Hydrogen in a hard sphere with a tetrahedral field and a magnetic field

In atomic units and without spin, H = ½(p + A)² − 1/r + 0.006(x²z − y²z), with A = 0.05(−y, x, 0), in the continuum ball r < 6, with ψ = 0 at its wall. Enclose E, the lowest level with L_z ≡ 1 mod 2. Levels are counted within that sector.

Bounds are rounded outwards (lower ones and floors down, upper ones up). Gaps come from the printed numbers.

Split off U = 0.006(x²z − y²z) + 0.00125(x² + y²), which is at least −0.49896 in the ball. The rest, including 0.05L_z, separates, and local energies bound its first levels:
level | orbital (m) | at least | with U = −0.49896
1 | 2p (−1) | −0.1056 | −0.6046
2 | 2p (1) | −0.0056 | −0.5046
3 | 3d (−1) | 0.1303 | −0.3687
4 | 3d (1) | 0.2303 | −0.2687
5 | 4f (−3) | 0.2715 | −0.2275
6 | 4f (−1) | 0.3715 | −0.1275
7 | 3p (−1) | 0.3715 | −0.1275
8 | 4f (1) | 0.4715 | −0.0275
9 | 3p (1) | 0.4715 | −0.0275
10 | 5g (−3) | 0.5375 | 0.0385
11 | 4f (3) | 0.5715 | 0.0725
12 | 5g (−1) | 0.6375 | 0.1385

Try f = r(6 − r)Y(1, −1), where Y(ℓ, m) are normalized spherical harmonics with Condon–Shortley signs.
  (x²z − y²z)Y(1, −1) = r³[−(2√5/35)Y(2, 1) + (√30/105)Y(4, 1) + (√210/105)Y(4, −3)], and ⟨r³⟩ = 63.
  (x² + y²)Y(1, −1) = r²[(4/5)Y(1, −1) − (2√14/35)Y(3, −1)], and ⟨r²⟩ = 15.
With ⟨½p²⟩ = 7/24 and ⟨1/r⟩ = 7/24, E ≤ 7/24 − 7/24 − 0.05 + 0.015 ≤ −0.0350, and the variance is 0.05361. Temple's bound E ≥ ⟨H⟩ − variance/(ρ − ⟨H⟩) needs a floor ρ under level 2 but above ⟨H⟩, and −0.5046 is too low.

To raise it, replace U by sU − 0.49896(1 − s), so that every level rises with s. A floor ρ for one level then stays valid at larger s. There, each negative root of (H − ρ)v = μ(H − ρ)²v in a basis gives a floor ρ + 1/μ for one of the levels below (Lehmann). With 504 polynomials, and each s chosen beforehand from their Ritz values:
s | floor used | new floors, from level 1 | seconds, given the matrices
0.1 | 0.1385 for level 12 | −0.5537, −0.4537, −0.3179, −0.2180, −0.1757, −0.0768, −0.0762, 0.0231, 0.0238, 0.0900, 0.1242 | 0.6
0.15 | 0.1242 for level 11 | −0.5283, −0.4284, −0.2926, −0.1928, −0.1498, −0.0515, −0.0506, 0.0484, 0.0493, 0.1158 | 0.1
0.25 | 0.1158 for level 10 | −0.4776, −0.3780, −0.2422, −0.1427, −0.0980, −0.0011, 0.0004, 0.0987, 0.1002 | 0.09
0.4 | 0.0987 for level 8 | −0.4019, −0.3027, −0.1670, −0.0683, −0.0203, 0.0743, 0.0766 | 0.1
0.55 | 0.0743 for level 6 | −0.3265, −0.2281, −0.0924, 0.0051, 0.0575 | 0.09
0.6 | 0.0575 for level 5 | −0.3015, −0.2033, −0.0676, 0.0294 | 0.09
0.75 | 0.0294 for level 4 | −0.2265, −0.1295, 0.0064 | 0.09
1 | 0.0064 for level 3 | −0.1024, −0.0077 | 0.1
With ρ = −0.0077 as the floor for level 2, the single function f gives E ≥ −0.03500 − 0.05361/0.0273 ≥ −2.0. Four orthogonal functions, each normalized, do better:
function | row of H | row of H² | coefficient
r(6 − r)Y(1, −1) | −0.0350, 0.1791, −0.0544, 0.0626 | 0.05483, 0.16715, −0.02890, 0.05785 | 20
r(6 − r)(r − 15/4)Y(1, −1) | 0.1791, 0.4976, −0.0422, 0.0623 | 0.16715, 0.76581, −0.06818, 0.13081 | −4
r²(6 − r)Y(2, 1) | −0.0544, −0.0422, 0.3131, 0 | −0.02890, −0.06818, 0.23748, −0.00991 | 1
r⁴(6 − r)Y(4, −3) | 0.0626, 0.0623, 0, 0.7372 | 0.05785, 0.13081, −0.00991, 1.27175 | −1
That mixture has ⟨H⟩ ≈ −37.4881/418 ≈ −0.0897, ⟨H²⟩ ≈ 7.09193/418 ≈ 0.01697 and variance 0.00892, so −0.20 ≤ E ≤ −0.08.

Lehmann's lower bound is Temple's for the best mixture. Here it and Ritz's upper bound use polynomials in r, x, y and z that vanish at the wall, and Δ ≈ 0.0947 is the distance to level 2.
degree | functions | Lehmann from −0.0077 | Ritz | gap/Δ | seconds, given the matrices
2 | 2 | −2.0 | 0.0 | 21 | 0.003
3 | 6 | −0.20 | −0.09 | 1.2 | 0.003
4 | 14 | −0.128 | −0.098 | 0.32 | 0.003
5 | 26 | −0.116 | −0.101 | 0.16 | 0.003
6 | 44 | −0.1035 | −0.1023 | 0.013 | 0.005
8 | 100 | −0.10254 | −0.10234 | 0.0021 | 0.01
10 | 190 | −0.1023551 | −0.1023537 | 1.5e-5 | 0.02
12 | 322 | −0.102353819 | −0.102353750 | 7.3e-7 | 0.08
The first floor, −0.5046, is below E itself.

The best function has ⟨x²z − y²z⟩ ≈ −2.49 (f has 0) and ⟨x² + y²⟩ ≈ 8.45 (f has 12.0), and its largest weights are 0.9830 on Y(1, −1), 0.0118 on Y(2, 1), 0.0044 on Y(4, −3), 3.3e-4 on Y(4, 1) and 2.7e-4 on Y(3, −1) (uncertified).

Scaling the applied fields:
factor | steps in s | level 2's floor before | after | lower | upper
0.1 | 1 | −0.1005 | −0.0506 | −0.060534 | −0.060533
0.3 | 1 | −0.1903 | −0.0405 | −0.070328 | −0.070327
0.7 | 4 | −0.3699 | −0.0207 | −0.089091 | −0.089090
1 | 8 | −0.5046 | −0.0077 | −0.102354 | −0.102353
At factor 1.3 no bound was found.